Deep tunnelling of CCl₃ in 1,1,1-trichloro-2-fluoroethane

The CCl₃ group of 1,1,1-trichloro-2-fluoroethane (SMILES FCC(Cl)(Cl)Cl) turns about its C–C bond. In cm⁻¹, on 2π-periodic functions,

H = −0.821 d²/dφ² + V, V = 2609(1 − cos 3φ)/2 + 35(1 − cos 6φ)/2.

V was fitted to MP2/def2-TZVP energies along a relaxed scan, and F = 0.821 comes from the reduced moment of inertia; the rounded numbers define H.

The ground state, of energy E₀, has period 2π/3. The lowest level whose state gains a phase exp(2πi/3) over that angle lies higher by δ. Bound δ without subtracting two energies. All claims are about this model, not about experiment.

Bounds on E₀, δ and the integrals M and R are rounded outwards (lower ones down, upper ones up), but the tabulated q± and ψ± to the nearest. Ratios, percentages and bounds on δ come from the printed numbers.

Put θ = 3φ, let ψ be the ground state, and write M = ∫ψ² dθ and R = ∫ψ⁻² dθ over one period. Write the other state as fψ, with f(θ + 2π) = exp(2πi/3)f(θ). Then δ = min 7.389∫ψ²|f′|²/∫ψ²|f|². Over any period f changes by √3|f|, so by Cauchy–Schwarz 3|f|² ≤ R∫ψ²|f′|², and δ ≥ 22.167/(MR). Since 4·35 < 2609, V rises all the way from θ = 0 to π, and ψ falls. Now try f = 1 + (exp(2πi/3) − 1)t, with t(θ) = R⁻¹∫₀^θ ψ⁻². It has |f|² = 1 − 3t(1 − t), and ψ²t ≤ θ/R up to π, so ∫ψ²|f|² ≥ M − 3π²/R and δ ≤ 22.167/(MR − 3π²).

A rough E₀ is enough. With c = cos θ, exp(9.5c) has local energy 672.6427 − 1234.304c + 631.8573c² ≥ 69.85, which is Barta's lower bound. The state cos^38(θ/2) has ⟨c⟩ = 38/39 and energy 7.389·38²/300 + 2609/78 + 35·77/(39·40) ≈ 35.566 + 33.449 + 1.728. So 69.85 ≤ E₀ ≤ 70.75.

Start at the barrier top with ψ = 1, ψ′ = 0, and follow ψ″ = qψ, q = (V − E₀)/7.389, into the well. By Sturm's comparison a larger q makes ψ larger. On 4 steps of 45°, use q₊ = (max V − 69.85)/7.389 or q₋ = (min V − 70.75)/7.389, with values of ψ± at each step's end:

θ | V | q₋ | q₊ | ψ₋ | ψ₊
180° to 135° | 2609.0 to 2244.4 | 294.2 | 343.6 | 354000 | 1050000
135° to 90° | 2244.4 to 1339.5 | 171.7 | 294.3 | 1.21×10¹⁰ | 7.77×10¹¹
90° to 45° | 1339.5 to 399.6 | 44.50 | 171.8 | 3.37×10¹² | 2.66×10¹⁶
45° to 0° | 399.6 to 0.0 | −9.575 | 44.62 | held | 7.47×10¹⁸

The first entries are cosh(17.15π/4) and cosh(18.54π/4). ψ₋ is held constant from the step on which it would turn down, since the true ψ keeps rising. Integrating exactly, M ≤ 2∫ψ₊² ≤ 8.36×10³⁶ and R ≤ 2∫ψ₋⁻² ≤ 0.1167, which already proves δ ≥ 2.27×10⁻³⁵ cm⁻¹. The table refines the steps, and its starred rows use 70.7256 ≤ E₀ ≤ 70.7264, from 23 plane waves and a Schur complement.

steps | M | R | δ | upper/lower | time
4 | [1.95×10²⁵, 8.36×10³⁶] | [0.1078, 0.1167] | [2.27×10⁻³⁵, 1.06×10⁻²³] | 4.7×10¹¹ | 1 ms
20 | [3.96×10³⁰, 8.13×10³²] | [0.10789, 0.10824] | [2.51×10⁻³¹, 5.19×10⁻²⁹] | 210 | 2 ms
100 | [3.41×10³¹, 1.02×10³²] | [0.107900, 0.107945] | [2.01×10⁻³⁰, 6.03×10⁻³⁰] | 3.0 | 7 ms
500 | [5.21×10³¹, 6.68×10³¹] | [0.107906, 0.107931] | [3.07×10⁻³⁰, 3.95×10⁻³⁰] | 1.29 | 40 ms
2500 | [5.66×10³¹, 6.14×10³¹] | [0.107908, 0.107929] | [3.34×10⁻³⁰, 3.63×10⁻³⁰] | 1.087 | 200 ms
2500* | [5.67×10³¹, 5.92×10³¹] | [0.10792665, 0.10792757] | [3.46×10⁻³⁰, 3.63×10⁻³⁰] | 1.049 | 200 ms
20000* | [5.780×10³¹, 5.812×10³¹] | [0.10792704, 0.10792717] | [3.533×10⁻³⁰, 3.554×10⁻³⁰] | 1.0059 | 1.5 s

At 2500 steps the rough E₀ accounts for 43% of ln(upper/lower). In the end E₀ is known to 0.0008 cm⁻¹ and δ to 2.1×10⁻³², or 0.59% of itself; subtraction would need both levels to 34 digits (uncertified, it gives 3.5435×10⁻³⁰). Half a tunnelling period of the CCl₃ group in 1,1,1-trichloro-2-fluoroethane is about 4.7×10¹⁸ s. Mathieu's deep-well formula 44.334·√(2/π)·s^(3/4)·exp(−4√s), with s = 2609/7.389 ≈ 353.092 and the term 35(1 − cos 6φ)/2 ignored, gives 6.56×10⁻³⁰, or 1.86 times the lower bound.

Gaps and ratios use the printed bounds unless stated. Intermediate decimals and uncertified values are each rounded from full precision. The final bounds are the row with 20000 steps, and the worked staircase is the first row.